A massless particle in an algebraic well in two dimensions: local-energy bounds for a nonlocal operator

In the continuum in two dimensions (ħ = c = 1), H = |p| + V(r), where |p| = √(−∇²) and V = −25/(1 + r)⁴. Bound the lowest level E for m = 0 and |m| = 1. Gaps are relative to the binding energy.

Bounds are rounded outwards (lower ones down, upper ones up). Gaps come from the printed numbers.

Dividing out r^|m| turns each sector into the radial problem in D = 2 + 2|m| dimensions. The kernel of |p| is negative off the diagonal, so Barta's inequality survives: E ≥ inf L, with L = V + (|p|ψ)/ψ, for any positive ψ. Take ψ = z^h Q(z), with z = a²/(a² + r²), h = (D + 1)/2 and a polynomial Q. Since z^h is the Poisson kernel, |p| acts on it by a derivative in a, and further derivatives give |p|z^(h+j) = z^h Tⱼ(z)/a, with T₀ = 2hz − 1 and Tⱼ₊₁ = Tⱼ + [Tⱼ/2 − (1 − z)(hTⱼ + zTⱼ′)]/(h + j). For each number of terms, a is chosen anew and linear programs choose Q, which is rounded to integers, and interval arithmetic proves each infimum. The tables show L at a few radii, the Ritz upper bound from the same functions, and the gap between the two bounds.

For m = 0, D = 2, and the recursion starts with T₀ = −1 + 3z, T₁ = −1/3 − 2z + 5z², T₂ = −1/5 − 3z/5 − 3z² + 7z³ and T₃ = −1/7 − 12z/35 − 6z²/7 − 4z³ + 9z⁴.
- a = 0.15 and Q = 1 give L = V + (−20 + 60z)/3 ≥ −11.7, tightest at r ≈ 0 and 0.24. This ψ has ⟨|p|⟩ = 20/3 and ⟨V⟩ ≈ −16.834.
- a = 0.12 and Q = 25 − 29z + 14z² give L = V + (−1360 + 9345z − 14025z² + 7350z³)/(9Q) ≥ −10.54, tightest at r ≈ 0.070 and 0.25.
- a = 0.1 and Q = 288 − 755z + 1193z² − 1078z³ + 493z⁴ − 79z⁵ give L ≥ −10.34, tightest at r ≈ 0, 0.11 and 0.22.
- With two or four terms the search removed under 15% of the error, so no bound is listed.
terms | L(0.02) | L(0.06) | L(0.12) | L(0.25) | L(0.6) | lower | upper | gap | lower bound's time
1 | −10.1 | −9.2 | −10.4 | −11.6 | −9.3 | −11.7 | −10.16 | 15% | 10 ms
3 | −9.53 | −10.48 | −10.13 | −10.54 | −8.56 | −10.54 | −10.222 | 3.1% | 0.3 s
6 | −9.82 | −10.29 | −10.32 | −10.31 | −8.33 | −10.34 | −10.224 | 1.1% | 0.4 s
With up to eight terms Ritz reaches −10.227, which leaves a gap of 1.1% of the binding energy, itself about 10.2.

For |m| = 1, D = 4, and the recursion starts with T₀ = −1 + 5z, T₁ = −1/5 − 2z + 7z², T₂ = −3/35 − 3z/7 − 3z² + 9z³ and T₃ = −1/21 − 4z/21 − 2z²/3 − 4z³ + 11z⁴.
- a = 0.2 and Q = 1 give L = V + (−5 + 25z) ≥ −6.6, tightest at r ≈ 0.44. This ψ has ⟨|p|⟩ = 10 and ⟨V⟩ ≈ −13.7329.
- a = 0.2 and Q = 5 − z give L = V + (−24 + 135z − 35z²)/Q ≥ −6.3, tightest at r ≈ 0.45.
- a = 0.2 and Q = 9 − 14z + 8z² give L = V + (−241 + 2435z − 4270z² + 2520z³)/(7Q) ≥ −4.55, tightest at r ≈ 0.53.
- a = 0.2 and Q = 24 − 44z + 37z² − 9z³ give L = V + (−628 + 6785z − 14455z² + 12915z³ − 3465z⁴)/(7Q) ≥ −4.44, tightest at r ≈ 0, 0.16 and 0.51.
- a = 0.2 and Q = 224 − 529z + 652z² − 277z³ − 155z⁴ + 144z⁵ give L ≥ −4.191, tightest at r ≈ 0.11, 0.21 and 0.45.
terms | L(0.04) | L(0.12) | L(0.25) | L(0.5) | L(1.2) | lower | upper | gap | lower bound's time
1 | −2.33 | −2.51 | −5.48 | −6.49 | −5.39 | −6.6 | −3.732 | 69% | 10 ms
2 | −3.18 | −2.68 | −5.17 | −6.18 | −5.16 | −6.3 | −4.062 | 54% | 0.2 s
3 | −2.25 | −4.45 | −3.97 | −4.54 | −4.02 | −4.55 | −4.136 | 10% | 0.3 s
4 | −2.36 | −4.08 | −4.18 | −4.44 | −3.91 | −4.44 | −4.141 | 7.2% | 0.3 s
6 | −3.009 | −4.178 | −4.179 | −4.181 | −3.688 | −4.191 | −4.1418 | 1.2% | 0.4 s
With up to eight terms Ritz reaches −4.1419, which leaves a gap of 1.2% of the binding energy, itself about 4.14.

The step from m = 0 to |m| = 1 is between 6.03 and 6.20.